Ground-state phase diagram of the Ising model on the pyrochlore lattice

The infinite pyrochlore lattice has sites (0,0,0), (1,1,0), (1,0,1), (0,1,1), repeated with periods (2,2,0), (2,0,2) and (0,2,2), with metric R² = x² + y² + z². Each site has a spin σ = ±1, and H = Σ J σᵢσⱼ + Σ Y σᵢσⱼσₖσₗ, counting each pair once, with couplings labelled by symmetry class. Y acts on every image of the 4-site cluster (0,0,0), (1,1,0), (2,2,0), (1,0,1) (12 per site).

class | R² | example | pairs per site
1 | 2 | (0,0,0) to (1,1,0) | 3

Bound the ground-state energy per site, E₀, for all real J₁ and Y.

With spatial averages C = ⟨σᵢσⱼ⟩ and U = ⟨σᵢσⱼσₖσₗ⟩, the energy per site is E = 3J₁C₁ + 12YU. An inequality that holds in every state of a small cluster can be averaged over all the cluster's symmetry images. That makes it a linear constraint on these moments in any configuration, periodic or not. Below, a, b, c, … are the values on a cluster's sites, in order, and brackets give the classes of their pairs.

On the equilateral triangle a (0,0,0), b (1,1,0), c (1,0,1) [all pairs in class 1], ⟨(a+b+c)²⟩ = 3 + 6C₁ ≥ 1, as the sum is odd, so L₁ = 1 + 3C₁ ≥ 0.
On the 4-site cluster a (0,0,0), b (1,1,0), c (2,2,0), d (1,0,1), add these lines, whose means follow the arrows:
  −(ad + bc) → −2C₁
  abcd → U
Over 2⁴ states the least sum is −1, so L₂ = 1 − 2C₁ + U ≥ 0.
On a (2,1,−1), b (0,0,0), c (1,1,0), d (2,2,0), e (0,1,1), add:
  ad + be → 2C₁
  −(abcd + abce + acde + bcde) → −4U
Over 2⁵ states the least sum is −2, so L₃ = 1 + C₁ − 2U ≥ 0.
On the sites of L₃, add:
  ad + be → 2C₁
  abcd + abce + acde + bcde → 4U
Over 2⁵ states the least sum is −2, so L₄ = 1 + C₁ + 2U ≥ 0.
On a (2,1,−1), b (0,0,0), c (1,1,0), d (2,2,0), e (1,0,1), f (0,1,1), add:
  −(ac + bc + cd + cf) → −4C₁
  2(acef + bcde) + abcd + abcf + acdf + bcdf → 8U
Over 2⁶ states the least sum is −4, so L₅ = 1 − C₁ + 2U ≥ 0.

These enclose a polygon with 5 vertices. As E is linear, its least value at a vertex bounds E₀ from below.

vertex | k with Lₖ = 0 | C₁ | U | E
I | 2, 3 | 1 | 1 | 3J₁ + 12Y
II | 1, 4 | −1/3 | −1/3 | −J₁ − 4Y
III | 2, 5 | 1/3 | −1/3 | J₁ − 4Y
IV | 1, 3 | −1/3 | 1/3 | 4Y − J₁
V | 4, 5 | 0 | −1/2 | −6Y

Periodic structures realize these:
I: σ = +1 everywhere.
II: σ = −1 only where y ≡ 1 mod 2 (4-site cell).
III: σ = −1 only where y ≡ 0, 3 mod 4 (8-site cell).
IV: σ = −1 only where 2x + y ≡ 0, 3 mod 4 (8-site cell).
V: σ = −1 only at (0,0,0), (2,3,1), (3,1,2), (1,2,3), with periods (4,0,0), (0,4,0), (0,0,4) (16-site cell).

As all 5 are realized, the bound is always exact. A realized vertex is a ground state wherever no adjacent vertex (in brackets) is lower:
I: J₁ + 8Y ≤ 0 (III), J₁ + 2Y ≤ 0 (IV).
II: Y ≥ 0 (IV), J₁ ≥ 2Y (V).
III: J₁ + 8Y ≥ 0 (I), J₁ + 2Y ≤ 0 (V).
IV: J₁ + 2Y ≥ 0 (I), Y ≤ 0 (II).
V: 2Y ≥ J₁ (II), J₁ + 2Y ≥ 0 (III).

The last table starts from the box in which each moment has its own range, and admits the Lₖ by cluster size. It counts the region's vertices and those that a structure realizes. The searches whose results were kept took 2 s.

inequalities | vertices | realized | relative area
none | 4 | 1 | 4.24
up to 3 sites | 4 | 1 | 2.82
up to 4 sites | 4 | 1 | 1.76
up to 5 sites | 4 | 3 | 1.04
up to 6 sites | 5 | 5 | 1.00